A sum of squares for a Heisenberg magnet on a graph of six sites and eleven bonds

Site i has spin sᵢ and spin vector Sᵢ (ħ = 1). Enclose the lowest eigenvalue E₀ of
  (a) H = 4S₁·S₂ + S₁·S₃ + 4S₁·S₄ + S₁·S₅ + 4S₂·S₄ + S₂·S₆ + S₃·S₄ + 4S₃·S₅ + 4S₃·S₆ + S₄·S₅ + 4S₅·S₆, with all spins 1/2
  (b) H = −S₁·S₂ + 2S₁·S₃ − S₁·S₄ + 2S₁·S₅ − S₂·S₄ + 2S₂·S₆ + 2S₃·S₄ − S₃·S₅ − S₃·S₆ + 2S₄·S₅ − S₅·S₆, with all spins 1/2

Bounds are rounded outwards (lower ones down, upper ones up). Percentages come from the rounded numbers as printed.

(a) The aim is to write the energy as a constant plus squares A†A, whose means cannot be negative. Write [i j] for 4Sᵢ·Sⱼ. For spins ½, [i j]² = 3 − 2[i j] and [i j][j k] + [j k][i j] = 2[i k]. H is unchanged by the site permutations (1 3 4 5)(2 6) and (1 4). Average the ground state over the group that these generate, and write ≃ between operators that then have equal means. Let K = 4H ≃ 16[1 2] + 4[1 3] + 8[1 4] + [2 6], and take
  A₁ = 5 + 2[1 4] + 2[1 5] + 2[2 5] + [3 5] + 2[4 5] + 2[5 6]
    A₁² = 88 + 20[1 4] + 20[1 5] + 12[2 5] + 8[3 5] + 20[4 5] + 12[5 6] + 8[1 4][2 5] + 4[1 4][3 5] + 8[1 4][5 6] + 8[1 2] + 4[1 3] + 8[1 6] + 4[2 3] + 8[2 4] + 8[2 6] + 4[3 4] + 4[3 6] + 8[4 6] ≃ 88 + 28[1 4] + 48[1 3] + 32[1 6] + 32[1 2] + 8[1 4][2 3] + 4[1 4][3 5] + 8[1 2][3 5] + 8[2 6]
  A₂ = 12 + 4[1 2] + 4[1 4] − [2 3] + 4[2 4] − [2 5] − [3 5]
    A₂² = 297 + 96[1 2] + 96[1 4] − 24[2 3] + 96[2 4] − 24[2 5] − 24[3 5] − 8[1 3] − 8[1 5] − 8[1 2][3 5] − 8[1 4][2 3] − 8[1 4][2 5] − 8[1 4][3 5] − 8[3 4] − 8[4 5] − 8[2 4][3 5] ≃ 297 + 192[1 2] + 72[1 4] − 48[1 6] − 32[1 3] − 16[1 2][3 5] − 16[1 4][2 3] − 8[1 4][3 5]
Let W = 2A₁² + A₂², and compare it with the energy term by term:
operator | coefficient in W | in 16K
[1 2] | 2·32 + 192 = 256 | 256
[1 3] | 2·48 − 32 = 64 | 64
[1 4] | 2·28 + 72 = 128 | 128
[2 6] | 2·8 = 16 | 16
[1 6] | 2·32 − 48 = 16 | 0
[1 4][2 3] | 2·8 − 16 = 0 | 0
[1 4][3 5] | 2·4 − 8 = 0 | 0
[1 2][3 5] | 2·8 − 16 = 0 | 0
1 | 2·88 + 297 = 473 | 0
So 16K ≃ W − 473 − 16[1 6]. As ⟨W⟩ ≥ 0 and each bracket is −3 or 1, 4E₀ ≥ (−473 − 16)/16 = −489/16 = −30.5625.

For an upper bound, take a + b, where a = (1,2)(3,4)(5,6), b = (1,5)(2,4)(3,6) are products of singlets (↑↓ − ↓↑)/√2. Between two of them, Sᵢ·Sⱼ is −3/4 or 3/4 times the overlap if their bonds link i to j in an odd or even number of steps, and otherwise 0. So
  ⟨a|H|a⟩ = (3/4)(−4 − 1 − 4) = −27/4
  ⟨a|b⟩ = 1/4, ⟨a|H|b⟩ = (3/16)(−4 − 1 + 4 − 1 − 4 − 1 − 1 + 4 − 4 − 1 − 4) = −39/16
  ⟨b|H|b⟩ = (3/4)(−1 − 4 − 4) = −27/4
and ⟨H⟩ = [−27/4 + 2·(−39/16) − 27/4]/[1 + 2·(1/4) + 1] = −7.35.

Hence −7.6407 ≤ E₀ ≤ −7.35, a gap of 4.0% of the trial energy's depth below the spectrum's mean (at 0). Numerically (uncertified) E₀ ≈ −7.4946, so the lower bound has 50% of the slack.

(b) Average as before. Let K = 4H ≃ −4[1 2] + 8[1 3] − 2[1 4] + 2[2 6], and take
  A₁ = 7 + 2[2 6] − 2[3 6] − [4 6] − 2[5 6]
    A₁² = 88 + 20[2 6] − 36[3 6] − 16[4 6] − 36[5 6] − 8[2 3] − 4[2 4] − 8[2 5] + 4[3 4] + 8[3 5] + 4[4 5] ≃ 88 + 20[2 6] − 76[1 2] − 32[1 6] + 8[1 3] + 8[1 4]
  A₂ = 5 + 2[1 5] + [2 5] + 4[3 5] + 2[4 5]
    A₂² = 100 + 12[1 5] + 8[2 5] + 8[3 5] + 12[4 5] + 4[1 2] + 16[1 3] + 8[1 4] + 8[2 3] + 4[2 4] + 16[3 4] ≃ 100 + 56[1 3] + 16[1 6] + 16[1 4] + 8[1 2]
Let W = A₁² + 2A₂²:
operator | in W | in 15K
[1 2] | −76 + 2·8 = −60 | −60
[1 3] | 8 + 2·56 = 120 | 120
[1 4] | 8 + 2·16 = 40 | −30
[2 6] | 20 | 30
[1 6] | −32 + 2·16 = 0 | 0
1 | 88 + 2·100 = 288 | 0
So 15K ≃ W − 288 − 70[1 4] + 10[2 6]. Thus 4E₀ ≥ (−288 − 70 − 30)/15 = −388/15 ≥ −25.8667.

For an upper bound, take −a + 3b − 2c − d, where a = (1,3)(2,5)(4,6), b = (1,5)(2,6)(3,4), c = (1,3)(2,6)(4,5), d = (1,6)(2,3)(4,5). So
  ⟨a|H|a⟩ = (3/4)(−2) = −3/2
  ⟨a|b⟩ = −1/4, ⟨a|H|b⟩ = (−3/16)(−1 − 2 − 1 − 2 − 1 − 2 − 2 − 1 − 1 − 2 − 1) = 3
  ⟨a|c⟩ = 1/2, ⟨a|H|c⟩ = (3/8)(−2 − 1 − 2 − 2 − 1) = −3
  ⟨a|d⟩ = 1/4, ⟨a|H|d⟩ = (3/16)(−1 − 2 − 1 − 2 − 1 − 2 − 2 − 1 − 1 − 2 − 1) = −3
  ⟨b|H|b⟩ = (3/4)(−2 − 2 − 2) = −9/2
  ⟨b|c⟩ = −1/2, ⟨b|H|c⟩ = (−3/8)(−2 − 1 − 2 − 2 − 2 − 1 − 2) = 9/2
  ⟨b|d⟩ = −1/4, ⟨b|H|d⟩ = (−3/16)(−1 − 2 − 1 − 2 − 1 − 2 − 2 − 1 − 1 − 2 − 1) = 3
  ⟨c|H|c⟩ = (3/4)(−2 − 2 − 2) = −9/2
  ⟨c|d⟩ = 1/2, ⟨c|H|d⟩ = (3/8)(−1 − 2 − 2 − 1 − 2) = −3
  ⟨d|H|d⟩ = (3/4)(−2) = −3/2
and ⟨H⟩ = [−3/2 − 6·3 + 4·(−3) + 2·(−3) + 9·(−9/2) − 12·(9/2) − 6·3 + 4·(−9/2) + 4·(−3) − 3/2]/[1 − 6·(−1/4) + 4·(1/2) + 2·(1/4) + 9 − 12·(−1/2) − 6·(−1/4) + 4 + 4·(1/2) + 1] = −121/19 ≤ −6.3684.

Hence −6.4667 ≤ E₀ ≤ −6.3684, a gap of 1.5% of the trial energy's depth below the spectrum's mean (at 0). Numerically E₀ ≈ −6.3723, so the lower bound has 96% of the slack.